Density-matrix bounds for NaNH₂ as its N–H bonds stretch, (6e, 8o)

The model geometry is Cs, with these bond lengths in Å: Na–N 2.08; each N–H 1.02. Angles: H1–N–H2 103°, H1–N–Na 124°. From there N–H1 and N–H2 are set to r = 1.02, 1.2, 1.5, 1.7, 2 and 2.5 Å, the pieces moving rigidly. At each point H is the Coulomb Hamiltonian of 6 electrons in the 8 natural orbitals of a ¹A′ CASSCF/cc-pVDZ solution, with 7 inner orbitals (6 a′, 1 a″) kept full. This finite model is defined by its integrals in double precision, and its lower bounds say nothing about the continuum.

Orbitals at 1.02 Å (Cs labels; main atomic weights; outer means beyond the valence shells):
1 (a′): σ(N–H); N 2p 70%, H 1s 24%
2 (a″): σ(N–H); N 2p 58%, H 1s 42%
3 (a′): on N; N 2p 71%, N 2s 15%
4 (a′): partly outer
5 (a″): σ*(N–H); H 1s 56%, N 2p 40%
6 (a′): σ*(Na–N, N–H); H 1s 36%, N 2p 23%, non-valence 22%
7 (a″), 8 (a′): outer

E(r) is H's lowest singlet eigenvalue, in millihartree (mEh) from −217.436 hartree. The correlation energy will mean its depth below the restricted Hartree–Fock solution of H that is reached from Φ, the closed-shell determinant of these orbitals with most weight in that state. How do the lower bounds hold up along this path, and do MP2 or coupled cluster fall below them?

Energy bounds are rounded outwards (lower ones down, upper ones up), and MP2, CCSD and CCSD(T) energies towards E. The bounds' gaps, and the percentages that follow, come from the printed numbers.

⟨H⟩ is linear in the one- and two-electron density matrices (the moments), so its minimum under conditions that every state obeys is a lower bound, here certified in interval arithmetic. The minimizing moments are called the optimum. With annihilators a, occupations n = a†a and their total N, ⟨B†B⟩ ≥ 0 for any linear combination B of monomials aa (D), a†a† (Q) or a†a (G). For aaa (T1) or a†aa (T2), the three-electron terms cancel in ⟨B†B + BB†⟩ ≥ 0. The moments are spin-invariant, and obey the sum rules ⟨X(N − 6)⟩ = ⟨XS_z⟩ = 0 for X = 1 or a†a.

Full CI gives the trial state Ψ (¹A′), which is numerically exact, so the gaps below are the lower bounds' own slack.
r | natural occupations | weight of Φ | correlation energy | E ≤
1.02 Å | 1.97 1.97 1.97 0.03 0.02 0.02 0.01 0.01 | 0.96 | 97.3 | −97.240
1.2 Å | 1.96 1.96 1.95 0.04 0.04 0.03 0.01 0.01 | 0.94 | 110 | −67.946
1.5 Å | 1.96 1.90 1.90 0.10 0.09 0.04 0.01 0.01 | 0.88 | 138 | 28.459
1.7 Å | 1.96 1.83 1.83 0.18 0.16 0.04 0.01 0.01 | 0.82 | 163 | 83.752
2 Å | 1.96 1.69 1.67 0.34 0.30 0.04 0.01 0.01 | 0.69 | 210 | 140.964
2.5 Å | 1.95 1.39 1.31 0.69 0.61 0.05 0.01 0.01 | 0.42 | 313 | 181.939

Lower bounds, with each gap as a share of the correlation energy:
r | DQ | DQG | DQG+T1 | DQG+T1+T2
1.02 Å | −529 (444%) | −106.18 (9.2%) | −101.47 (4.3%) | −97.550 (0.32%)
1.2 Å | −534 (424%) | −77.68 (8.8%) | −72.90 (4.5%) | −68.378 (0.39%)
1.5 Å | −516 (395%) | 19.08 (6.8%) | 23.09 (3.9%) | 27.905 (0.40%)
1.7 Å | −523 (372%) | 73.53 (6.3%) | 77.62 (3.8%) | 83.101 (0.40%)
2 Å | −574 (340%) | 128.37 (6.0%) | 133.53 (3.5%) | 140.083 (0.42%)
2.5 Å | −697 (281%) | 168.80 (4.2%) | 174.47 (2.4%) | 181.086 (0.27%)
mean seconds | 0.1 | 0.2 | 0.5 | 4.0

Next is the DQG optimum, uncertified. An eigenvalue is the least value of a condition's mean square over B with coefficients of norm 1 (– if above −10⁻⁵).
r | DQG gap | largest difference from Ψ's occupations | T1 eigenvalue | T2 eigenvalue | gap closed by T1
1.02 Å | 8.94 | 0.0055 | −0.0043 | −0.0064 | 53%
1.2 Å | 9.734 | 0.0094 | −0.0052 | −0.0079 | 49%
1.5 Å | 9.379 | 0.015 | −0.0091 | −0.014 | 43%
1.7 Å | 10.222 | 0.020 | −0.014 | −0.023 | 40%
2 Å | 12.594 | 0.029 | −0.027 | −0.045 | 41%
2.5 Å | 13.139 | 0.042 | −0.053 | −0.089 | 43%

At 1.02 Å, Ψ has the leading weights |22200000⟩ 0.956, |22020000⟩ 0.0050, |20202000⟩ 0.0042 (digits are occupations of that point's natural orbitals, in order). The DQG optimum violates T1, for example on orbitals 2 [σ(N–H)], 5 [σ*(N–H)] and 7, 8 [outer]. Take B₁ = a₇↓a₇↑a₅↑, B₂ = a₈↓a₈↑a₅↑ and B₃ = a₅↑a₂↓a₂↑ (braces are anticommutators).
rounded mean of | Ψ | DQG
{B₁†, B₁} = n₅↑n₇↑n₇↓ + (1−n₅↑)(1−n₇↑)(1−n₇↓) = 1 − n₅↑ − n₇↑ − n₇↓ + n₅↑n₇↑ + n₅↑n₇↓ + n₇↑n₇↓ | 0.9833 | 0.9837
{B₂†, B₂} = n₅↑n₈↑n₈↓ + (1−n₅↑)(1−n₈↑)(1−n₈↓) | 0.9841 | 0.9836
{B₃†, B₃} = n₂↑n₂↓n₅↑ + (1−n₂↑)(1−n₂↓)(1−n₅↑) | 0.0035 | 0.0017
{B₁†, B₂} = [n₅↑ + (1−n₅↑)]a†₇↑a†₇↓a₈↓a₈↑ = a†₇↑a†₇↓a₈↓a₈↑ | 0.0012 | 0.0024
{B₁†, B₃} = [n₅↑ + (1−n₅↑)]a†₇↑a†₇↓a₂↓a₂↑ = a†₇↑a†₇↓a₂↓a₂↑ | −0.0274 | −0.0364
{B₂†, B₃} = [n₅↑ + (1−n₅↑)]a†₈↑a†₈↓a₂↓a₂↑ = a†₈↑a†₈↓a₂↓a₂↑ | −0.0257 | −0.0336
For B = B₁ + B₂ + 21B₃, the last column gives ⟨B†B + BB†⟩ = 0.9837 + 0.9836 + 441×0.0017 + 2×0.0024 − 42×0.0364 − 42×0.0336 = −0.2182, against 1.2831 in Ψ. Alone, this 3×3 block gives E ≥ −106.16, closing 0.2% of the gap.

That optimum also violates T2, for example on orbitals 1 [σ(N–H)], 3 [on N], 4 [partly outer] and 6 [σ*(Na–N, N–H)]. Take B₁ = a†₆↓a₄↑a₁↑, B₂ = a†₄↓a₄↑a₁↑ and B₃ = a†₆↓a₄↑a₃↑.
rounded mean of | Ψ | DQG
{B₁†, B₁} = n₁↑n₄↑(1−n₆↓) + (1−n₁↑)(1−n₄↑)n₆↓ = n₆↓ + n₁↑n₄↑ − n₁↑n₆↓ − n₄↑n₆↓ | 0.0116 | 0.0120
{B₂†, B₂} = n₁↑n₄↑(1−n₄↓) + (1−n₁↑)(1−n₄↑)n₄↓ | 0.0053 | 0.0062
{B₃†, B₃} = n₃↑n₄↑(1−n₆↓) + (1−n₃↑)(1−n₄↑)n₆↓ | 0.0048 | 0.0043
{B₁†, B₂} = −[n₁↑n₄↑ − (1−n₁↑)(1−n₄↑)]a†₄↓a₆↓ = (1 − n₁↑ − n₄↑)a†₄↓a₆↓ | 0.0023 | 0.0036
{B₁†, B₃} = [n₄↑(1−n₆↓) − (1−n₄↑)n₆↓]a†₁↑a₃↑ = (n₄↑ − n₆↓)a†₁↑a₃↑ | 0.0066 | 0.0071
{B₂†, B₃} = −[n₄↑ + (1−n₄↑)]a†₁↑a†₆↓a₄↓a₃↑ = −a†₁↑a†₆↓a₄↓a₃↑ | 0.0004 | −0.0005
For B = 2B₁ − B₂ − 3B₃, the last column gives ⟨B†B + BB†⟩ = 4×0.0120 + 0.0062 + 9×0.0043 − 4×0.0036 − 12×0.0071 − 6×0.0005 = −0.0097, against 0.0089 in Ψ. Alone, this 3×3 block gives E ≥ −106.16, closing 0.2% of the gap.

At 2.5 Å, where the DQG gap is largest in mEh, Ψ has the leading weights |22200000⟩ 0.417, |21111000⟩ 0.201, |22020000⟩ 0.150. The DQG optimum violates T2, for example on orbitals 3 [σ(N–H)] and 4, 5 [σ*(N–H)]. Take B₁ = a†₄↓a₅↑a₃↓ and B₂ = a†₅↓a₄↑a₃↓.
rounded mean of | Ψ | DQG
{B₁†, B₁} = n₃↓(1−n₄↓)n₅↑ + (1−n₃↓)n₄↓(1−n₅↑) = n₄↓ − n₃↓n₄↓ + n₃↓n₅↑ − n₄↓n₅↑ | 0.288 | 0.221
{B₂†, B₂} = n₃↓n₄↑(1−n₅↓) + (1−n₃↓)(1−n₄↑)n₅↓ | 0.028 | 0.000
{B₁†, B₂} = −[n₃↓ + (1−n₃↓)]a†₅↑a†₅↓a₄↓a₄↑ = −a†₅↑a†₅↓a₄↓a₄↑ | −0.047 | −0.091
In the last column B₂ has a mean square of about zero, which by Cauchy–Schwarz leaves no room for such a cross term. For B = B₁ + 2B₂, ⟨B†B + BB†⟩ = 0.221 + 4×0.000 − 4×0.091 = −0.143, against 0.212 in Ψ. Alone, this 2×2 block gives E ≥ 169.21, closing 3.1% of the gap.

That optimum also violates T1, for example on orbitals 3 [σ(N–H)] and 4, 5 [σ*(N–H)]. Take B₁ = a₅↓a₅↑a₃↑ and B₂ = a₄↓a₄↑a₃↑.
rounded mean of | Ψ | DQG
{B₁†, B₁} = n₃↑n₅↑n₅↓ + (1−n₃↑)(1−n₅↑)(1−n₅↓) = 1 − n₃↑ − n₅↑ − n₅↓ + n₃↑n₅↑ + n₃↑n₅↓ + n₅↑n₅↓ | 0.271 | 0.222
{B₂†, B₂} = n₃↑n₄↑n₄↓ + (1−n₃↑)(1−n₄↑)(1−n₄↓) | 0.011 | 0.001
{B₁†, B₂} = [n₃↑ + (1−n₃↑)]a†₅↑a†₅↓a₄↓a₄↑ = a†₅↑a†₅↓a₄↓a₄↑ | 0.047 | 0.091
In the last column the cross term's size exceeds the Cauchy–Schwarz limit √(0.222×0.001) = 0.015. For B = B₁ − 2B₂, ⟨B†B + BB†⟩ = 0.222 + 4×0.001 − 4×0.091 = −0.138, against 0.127 in Ψ. Alone, this 2×2 block gives E ≥ 169.15, closing 2.7% of the gap.

MP2, CCSD (iterated from the CISD amplitudes) and CCSD(T) are floating-point values for the same H, on the restricted Hartree–Fock solution that Φ relaxes to. A value below a lower bound is marked with the first rung that shows it. Unmarked values lie above E.
r | HOMO–LUMO gap (hartree) | MP2 | CCSD | CCSD(T)
1.02 Å | 1.04 | −87.1 | −96.65 | −96.86
1.2 Å | 0.88 | −54.1 | −66.76 | −67.36
1.5 Å | 0.63 | 53.9 | 32.0 | 29.32
1.7 Å | 0.53 | 122.9 | 89.8 | 84.35
2 Å | 0.41 | 204.2 | 150.8 | 139.00 < DQG+T1+T2
2.5 Å | 0.26 | 287.2 | 188.1 | 147.9 < DQG
CCSD(T) is below this H's exact energy at 2 Å and 2.5 Å, at 2.5 Å by at least 181.086 − 147.9 = 33.186 mEh (11% of the correlation energy).

One point's lower bound and another's upper bound enclose E(2.5 Å) − E(1.02 Å), which the trial energies put at 279.179.
conditions | at least | at most | width over that
DQG | 168.80 − (−97.240) = 266.04 | 181.939 − (−106.18) = 288.119 | 7.9%
DQG+T1 | 174.47 − (−97.240) = 271.71 | 181.939 − (−101.47) = 283.409 | 4.2%
DQG+T1+T2 | 181.086 − (−97.240) = 278.326 | 181.939 − (−97.550) = 279.489 | 0.42%
DQG proves that 1.02 Å is the lowest of these points in this orbital space, whereas DQ cannot rule out 1.2 Å, 1.5 Å, 1.7 Å, 2 Å or 2.5 Å.